12 repelling beads joined by 11 springs into a tree

Classical beads a to l move in a plane. Each of the springs ab, bc, bl, cd, de, dj, dk, ef, eg, eh, ei has the energy r²/2, and each of the 66 pairs of beads adds 1/r², r being their distance. Springs can cross. Enclose the lowest energy E₀.

Bounds are rounded outwards (lower ones down, upper ones up), the best c down, and energies in other dimensions up. Unless stated otherwise, gaps come from the printed bounds, and shares of the gap are rounded so that they add up.

For any w > 0, 1/r² ≥ m(w) − wr²/2 with m = √(2w), and equality at w = 2/r⁴. Giving each pair a weight w leaves Σ m(w) plus a quadratic form in the positions, with the matrix Ω = L − L(w), where L is the springs' graph Laplacian and L(w) that of the weights. So Ω ⪰ 0 proves E₀ ≥ Σ m(w).

Equal weights. The degrees are 1, 3, 2, 4, 5, 1, 1, 1, 1, 1, 1, 1, and det(λ − L) = λ(λ − 1)⁵(λ² − 5λ + 2)(λ⁴ − 12λ³ + 43λ² − 46λ + 6). Its lowest nonzero root, 0.1508, must cover the eigenvalue 12w of L(w), so w = 0.01256 (rounded down) and E₀ ≥ 10.46.

Paths. There are 11, 20, 17, 10, 8 pairs at graph distances D = 1, 2, 3, 4, 5. Try w = c/D⁴. By Cauchy–Schwarz a pair's r² is at most D times the sum of r² along a shortest path, so it loads each spring there by c/D³, shared equally among such paths. The loads, divided by c, are
de: 1 + 7/8 + 13/27 + 6/64 + 8/125 = 2.5142
cd: 1 + 4/8 + 9/27 + 10/64 + 8/125 = 2.0536
bc: 1 + 3/8 + 5/27 + 10/64 + 8/125 = 1.7804
ef eg eh ei: 1 + 4/8 + 3/27 + 1/64 + 2/125 = 1.6427
dj dk: 1 + 3/8 + 5/27 + 2/64 = 1.5914
ab bl: 1 + 2/8 + 1/27 + 3/64 + 4/125 = 1.3659
Loads up to 1 keep Ω ⪰ 0, so c ≈ 0.3977. The unrounded c gives m ≈ 0.8919, 0.2230, 0.0991, 0.0557, 0.0357 and E₀ ≥ 16.79. Testing Ω directly allows c = 0.547, for 19.69.

Free weights. E is convex in the Gram matrix of the beads, so its minimum in 11 dimensions is easy to find, and its unrounded distances give the best w, here rounded down.
pairs | D | r | w | m | r in 2D
ab bl | 1 | 1.305 | 0.689 | 1.1739 | 1.31
bc | 1 | 1.431 | 0.477 | 0.9767 | 1.44
cd | 1 | 1.537 | 0.358 | 0.8462 | 1.61
de | 1 | 1.733 | 0.221 | 0.6648 | 1.90
dj dk | 1 | 1.368 | 0.571 | 1.0686 | 1.34
ef eg eh ei | 1 | 1.405 | 0.513 | 1.0129 | 1.37–1.48
ac cl | 2 | 2.461 | 0.0544 | 0.3298 | 2.48
al | 2 | 2.051 | 0.112 | 0.4733 | 2.03
bd | 2 | 2.966 | 0.0258 | 0.2272 | 3.05
ce | 2 | 2.984 | 0.0252 | 0.2245 | 3.51
cj ck | 2 | 2.232 | 0.0806 | 0.4015 | 1.87
df dg dh di | 2 | 2.609 | 0.0431 | 0.2936 | 2.21–3.26
ej ek | 2 | 2.550 | 0.0473 | 0.3076 | 2.55
fg fh fi gh gi hi | 2 | 2.126 | 0.0979 | 0.4425 | 1.54–2.72
jk | 2 | 2.098 | 0.103 | 0.4539 | 2.62
ad dl | 3 | 3.909 | 0.00856 | 0.1308 | 4.00
be | 3 | 4.344 | 0.00561 | 0.1059 | 4.95
bj bk | 3 | 3.457 | 0.0139 | 0.1667 | 3.06
cf cg ch ci | 3 | 3.715 | 0.0105 | 0.1449 | 3.61–4.84
fj fk gj gk hj hk ij ik | 3 | 3.284 | 0.0171 | 0.1849 | 2.02–4.03
ae el | 4 | 5.231 | 0.00267 | 0.0731 | 5.86
aj ak jl kl | 4 | 4.328 | 0.0057 | 0.1068 | 3.60–4.28
bf bg bh bi | 4 | 4.986 | 0.00323 | 0.0804 | 4.97–6.26
af ag ah ai fl gl hl il | 5 | 5.828 | 0.00173 | 0.0588 | 5.61–7.26
Ω has the diagonal 0.115, 1.073, 0.828, 2.064, 2.596, 0.099, 0.099, 0.099, 0.099, 0.104, 0.104, 0.115, and exact elimination finds only the positive pivots 0.115, 0.232, 0.193, 0.391, 1.50, 0.0008, 0.0007, 0.0007, 0.0006, 0.0008, 0.0004. So E₀ ≥ 22.43. Weights of 14 digits (0.02 s) give 22.45, and with the best of 150 descents in 2D,
22.45 ≤ E₀ ≤ 23.43.

Relative to the upper bound, the gap is 55% with equal weights, 28% with paths, 16% with the best c and 4.2% with free weights. The relaxed optimum spans 7 dimensions (numerically), with Σx² = 53.7, 6.34, 2.26, 2.26, 2.26, 2.20, 2.10 along its principal axes. The trial has Σx² = 71.5, 10.4. Of the gap, from unrounded values, 0.3% is the quadratic form Ω, and the tangents lose 99.7%, led by the rows of fg (41.0%), fj (23.2%) and df (9.5%). The best energies found in 1D (43.25) and in 3D (22.66) obey the same bound.